A donor in a parabolic well

The confinement has ω_z = 0.25. In effective atomic units and without spin, H = ½p² + 0.03125z² − 1/r. Enclose E, the second level with L_z = m = 2 and even parity under z → −z, in the 3D continuum.

Bounds, including intermediate ones, are rounded outwards (lower ones down, upper ones up). Gaps and percentages come from the printed numbers.

Expanded, H = H₀ − 1/r with H₀ = ½p² + 0.03125z². Its spectrum in the sector starts at E₀ = 0.5·0.25 = 0.125.

Dropping the harmonic terms leaves the Coulomb level n = 4, so E ≥ −1/32. Giving 0.285p² to the attraction puts its level n = 4 at −0.03125/0.57. Then H₀ − 0.285p² starts at 0.125·√0.43 ≥ 0.08196. Together, E ≥ 0.02713.

To prove E ≥ ε, show that H − ε has at most one negative eigenvalue. For a share t of the kinetic energy, write H − ε = [t(p² + λ²)/2 − 1/r] + W. The bracket is diagonal in the Sturmians, which are Coulomb functions with the common exponent λ and ⟨1/r⟩ = 1. Its entries are tλn − 1, with n = radial nodes + ℓ + 1, so only the first few are negative. If W ≥ 0, then W ≥ WP(PWP)⁻¹PW for any projector P (Aronszajn), and with P on a few Sturmians that leaves a finite matrix. For one function φ, with w = ⟨s, Wφ⟩ on each Sturmian s, the determinant changes sign, so that one negative eigenvalue is lifted, if ⟨φ, Wφ⟩ + Σw²/(tλn − 1) < 0. Sturmians left out of a table have w = 0.

Take t = 0.53, λ = 0.45 and ε = 0.032. Then H₀ − 0.265p² starts at 0.125·√0.47 ≥ 0.085695. That is at least ε + tλ²/2 = 0.0856625, so W ≥ 0. For the single Sturmian φ with nℓ = 4d,
  Wφ = [0.846/r − 0.13325 + 0.03125z²]φ.
The table has each operator's element between s and φ at λ = 1. By scaling, w is their sum with the weights −0.13325/0.45 ≈ −0.29611 and 0.03125/0.45³ ≈ 0.34294, plus 0.846 for s = φ.
s (nℓ) | overlap | z² | w | tλn − 1 | w²/(tλn − 1)
3d | −√6/2 | −3√6 | −2.157 | −0.2845 | −16.35
4d | 4 | 18 | 5.834 | −0.046 | −739.9
5d | −√14/2 | −36√14/7 | −6.045 | 0.1925 | 189.8
5g | 0 | −25√42/7 | −7.938 | 0.1925 | 327.3
6d | 0 | 15√21/7 | 3.368 | 0.431 | 26.32
6g | 0 | 16√105/7 | 8.032 | 0.431 | 149.7
7d | 0 | −3√21/7 | −0.6735 | 0.6695 | 0.6775
7g | 0 | −√2310/7 | −2.355 | 0.6695 | 8.284
The last column and ⟨φ, Wφ⟩ = 5.834 add up to −48 < 0. That lifts one of the two negative eigenvalues, so E ≥ 0.032.

Now P takes all Sturmians with n ≤ N. The upper bound is Rayleigh–Ritz's in the same shells, with its own λ, and both are checked in interval arithmetic.
N | functions | λ | t | lower | upper | gap/binding | seconds, given λ
4 | 2 | 0.7 | 0.3 | 0.031 | 0.39 | 9.2 | 0.01
5 | 4 | 0.55 | 0.36 | 0.045 | 0.26 | 5.5 | 0.01
7 | 9 | 0.55 | 0.33 | 0.052 | 0.173 | 3.1 | 0.008
9 | 16 | 0.8 | 0.16 | 0.063 | 0.133 | 1.8 | 0.01
12 | 30 | 1 | 0.096 | 0.070 | 0.114 | 1.1 | 0.01
16 | 56 | 0.8 | 0.13 | 0.074 | 0.098 | 0.62 | 0.02
22 | 110 | 0.8 | 0.12 | 0.0788 | 0.0892 | 0.27 | 0.03
30 | 210 | 1.2 | 0.053 | 0.0828 | 0.08651 | 0.095 | 0.07
42 | 420 | 1.2 | 0.05 | 0.08557 | 0.086006 | 0.011 | 0.4
53 | 676 | 1.5 | 0.032 | 0.085937 | 0.085977 | 0.0010 | 1
λ and t are only roughly tuned in each row, so a row can do worse than an earlier bound. The binding energy obeys 0.039023 ≤ E₀ − E ≤ 0.039063, and relative gaps use its lower end. The earlier lower bounds fall short of the best upper one by 300% (free atom), 151% (shared kinetic energy) and 138% (one-function projection).

Keeping only the lowest angular momenta, at N = 30 and the same λ, with t searched afresh:
max ℓ | its weight in ψ at N = 53 (uncertified) | lower | upper
2 | 0.4299 | 0.007 | 0.34
4 | 0.2001 | 0.030 | 0.22
6 | 0.1350 | 0.052 | 0.158
8 | 0.0909 | 0.063 | 0.130
10 | 0.0583 | 0.069 | 0.114

The best Ritz function's moments (uncertified) are ⟨1/r⟩ ≈ 0.0756, ⟨x² + y²⟩ ≈ 342 and ⟨z²⟩ ≈ 1.98.

Other levels, bounded the same way:
sector | level | lower | upper | level − E ≥ | ≤
m = 0, even in z | 1 | −0.472891 | −0.472885 | −0.558868 | −0.558822
m = 0, odd in z | 1 | 0.090345 | 0.090362 | 0.004368 | 0.004425
m = 1, even in z | 1 | −0.046036 | −0.046034 | −0.132013 | −0.131971
m = 2, even in z | 1 | 0.050110 | 0.050111 | −0.035867 | −0.035826

Varying a factor on the confining frequencies:
factor | E₀ | binding at least | at most
0.3 | 0.0375 | 0.037169 | 0.037170
0.7 | 0.0875 | 0.038550 | 0.038599
1 | 0.125 | 0.039023 | 0.039063